Glauber dynamics of the Ising ferromagnet in a field on the martini lattice

Every site of the martini lattice, a honeycomb with every second site replaced by a triangle (each triangle site has 2 triangle bonds and 1 linking bond; each lone site has 3 linking bonds) has a spin + or −. A configuration's weight has a factor 5/4 per triangle bond with equal spins, 2 per linking bond with equal spins and 2 per +. At rate 1 each site is redrawn given the rest. Bound the generator's least nonzero decay rate Δ, for all large periodic systems whose sides are multiples of 6 cells.

All bounds and ranges are rounded outwards (lower limits down, upper ones up). The percentage width comes from the printed bounds.

Dobrushin's bound. A one-site difference between two coupled copies heals at rate 1. It spreads to a neighbour no faster than its influence, the total variation by which it changes that neighbour's law. So Δ ≥ 1 − Σ influence. Throughout, outside neighbours are treated as independent, even if shared or adjacent, which only adds cases. A site's law, as one neighbour (the partner) changes, with one row for each value of its odds:
other neighbours | odds +:− without the partner | P(+) if the partner is +, − | influence
triangle site, triangle bond:
triangle +, linking + | 5:1 | 25/29, 4/5 | 9/145
triangle +, linking − | 5:4 | 25/41, 1/2 | 9/82
triangle −, linking + | 16:5 | 4/5, 64/89 | 36/445
triangle −, linking − | 4:5 | 1/2, 16/41 | 9/82
triangle site, linking bond:
triangle ++ | 25:8 | 25/29, 25/41 | 300/1189
triangle +− | 2:1 | 4/5, 1/2 | 3/10
triangle −− | 32:25 | 64/89, 16/41 | 1200/3649
lone site, linking bond:
linking ++ | 8:1 | 16/17, 4/5 | 12/85
linking +− | 2:1 | 4/5, 1/2 | 3/10
linking −− | 1:2 | 1/2, 1/5 | 3/10
With the largest influences rounded up, weighting triangle and lone sites 2:3 multiplies each term by the neighbour's weight over the site's, and 1 − max(2·9/82 + (3/2)·0.3, 2·0.3289) gives Δ ≥ 271/820.

Pairs. Minus the generator is a sum H of projectors hₓ = 1 − (conditional average over site x), which commute unless adjacent, so H² ≥ H + Σ{h,h′} over bonds. Also {h,h′} ≥ −c(th + h′/t) for any t > 0, with c the two sites' maximal correlation given the rest. The largest distinct values:
bond | their odds without each other | joint weights | c²
triangle | 5:1, 5:4 | [[25,16], [4,4]] | 36²/(41·8·29·20) = 0.00681
triangle | 5:4, 5:4 | [[25,16], [16,16]] | 144²/(41·32·41·32) = 81/6724
triangle | 5:4, 16:5 | [[100,25], [64,25]] | 900²/(125·89·164·50) = 0.00888
triangle | 16:5, 16:5 | [[256,64], [64,25]] | 2304²/(320·89·320·89) = 0.00654
linking | 25:8, 2:1 | [[100,25], [16,16]] | 1200²/(125·32·116·41) = 90/1189
linking | 2:1, 2:1 | [[4,1], [1,1]] | 3²/(5·2·5·2) = 9/100
linking | 32:25, 8:1 | [[256,16], [100,25]] | 4800²/(272·125·356·41) = 0.046427
linking | 32:25, 2:1 | [[64,16], [25,25]] | 1200²/(80·50·89·41) = 0.098657
So c ≤ 9/82 on triangle bonds and 0.3141 on linking bonds. Then weighting triangle and lone sites 5:7 multiplies each term by the neighbour's weight over the site's, and 1 − max(2·9/82 + (7/5)·0.3141, (15/7)·0.3141) gives Δ ≥ 0.326.

The coefficient of h may depend on the other sites, which h leaves alone. An exact check shows {h,h′} + ah + a′h′ ≥ 0 with these a, listed by the site's odds without its partner, for partner +, −:
triangle site, triangle bond: 5:1 → 0.11, 0.01; 5:4 → 0.15, 0.08; 16:5 → 0.11, 0.04; 4:5 → 0.17, 0.07
lone site, linking bond: 8:1 → 0.19, 0.03; 2:1 → 0.27, 0.15; 1:2 → 0.27, 0.19
triangle site, linking bond: 25:8 → 0.36, 0.29; 2:1 → 0.46, 0.34; 32:25 → 0.5, 0.44
Over its bonds, a site's a add up, for example, to 2·0.11 + 0.36 = 0.58 amid triangle ++, linking + (triangle); 0.01 + 0.11 + 0.46 = 0.58 amid triangle +−, linking + (triangle); 2·0.15 + 0.29 = 0.59 amid triangle ++, linking − (triangle); 0.08 + 0.17 + 0.34 = 0.59 amid triangle +−, linking − (triangle); 2·0.04 + 0.5 = 0.58 amid triangle −−, linking + (triangle); 0.03 + 2·0.27 = 0.57 amid linking ++− (lone); 2·0.15 + 0.27 = 0.57 amid linking +−− (lone). The largest possible sum is 0.59, so Δ ≥ 0.41.

Clusters. A semidefinite program shares the products in H² among the bonds and the connected sets of k sites, so that each set's Σb{h,h′} + Σah is ≥ 0 for every boundary. Then Δ ≥ 1 − Σa, summed over the sets that contain a site.
k | shapes | boundary cases | Δ ≥ (each a constant) | Δ ≥ (each a depends on the neighbours) | unknowns in the latter | seconds
2 | 2 | 19 | 0.335 | 0.431 | 20 | 0.04
3 | 3 | 59 | 0.352 | 0.465 | 66 | 0.09
4 | 4 | 107 | 0.399 | 0.485 | 110 | 0.7
5 | 5 | 241 | 0.411 | 0.489 | 190 | 9
Without the positive products of non-neighbours, k = 5 gives 0.442.

Upper bound. Δ ≤ ⟨H²⟩/⟨H⟩ for any test function. Take Σεₓuₓ, with u = 1, −1 on +, − and ε of one sign, of size 2:3 on triangle and lone sites. With dₓ = hₓuₓ, the ratio is 1 + 2Σ_bonds Re(ε*ε′)⟨dd′⟩/Σ_sites |ε|²⟨d²⟩. Each average lies between its extremes over all boundary conditions of a surrounding patch:
patch | ⟨d²⟩ triangle | ⟨d²⟩ lone | ⟨dd′⟩ triangle | ⟨dd′⟩ linking | Δ ≤
6 sites (0.02 s) | 0.581 to 0.762 | 0.437 to 0.581 | −0.0725 to −0.0406 | −0.171 to −0.117 | 0.640
10 sites (0.03 s) | 0.606 to 0.667 | 0.456 to 0.514 | −0.0531 to −0.0445 | −0.154 to −0.121 | 0.571
14 sites (0.05 s) | 0.611 to 0.648 | 0.46 to 0.499 | −0.0516 to −0.0449 | −0.141 to −0.124 | 0.549
20 sites (1 s) | 0.614 to 0.63 | 0.462 to 0.484 | −0.0478 to −0.0457 | −0.133 to −0.125 | 0.531
Per cell, the last is 1 + (−24·0.0457 − 36·0.125)/(12·0.63 + 9·0.484). So 0.489 ≤ Δ ≤ 0.531, a width of 7.9% of the upper bound.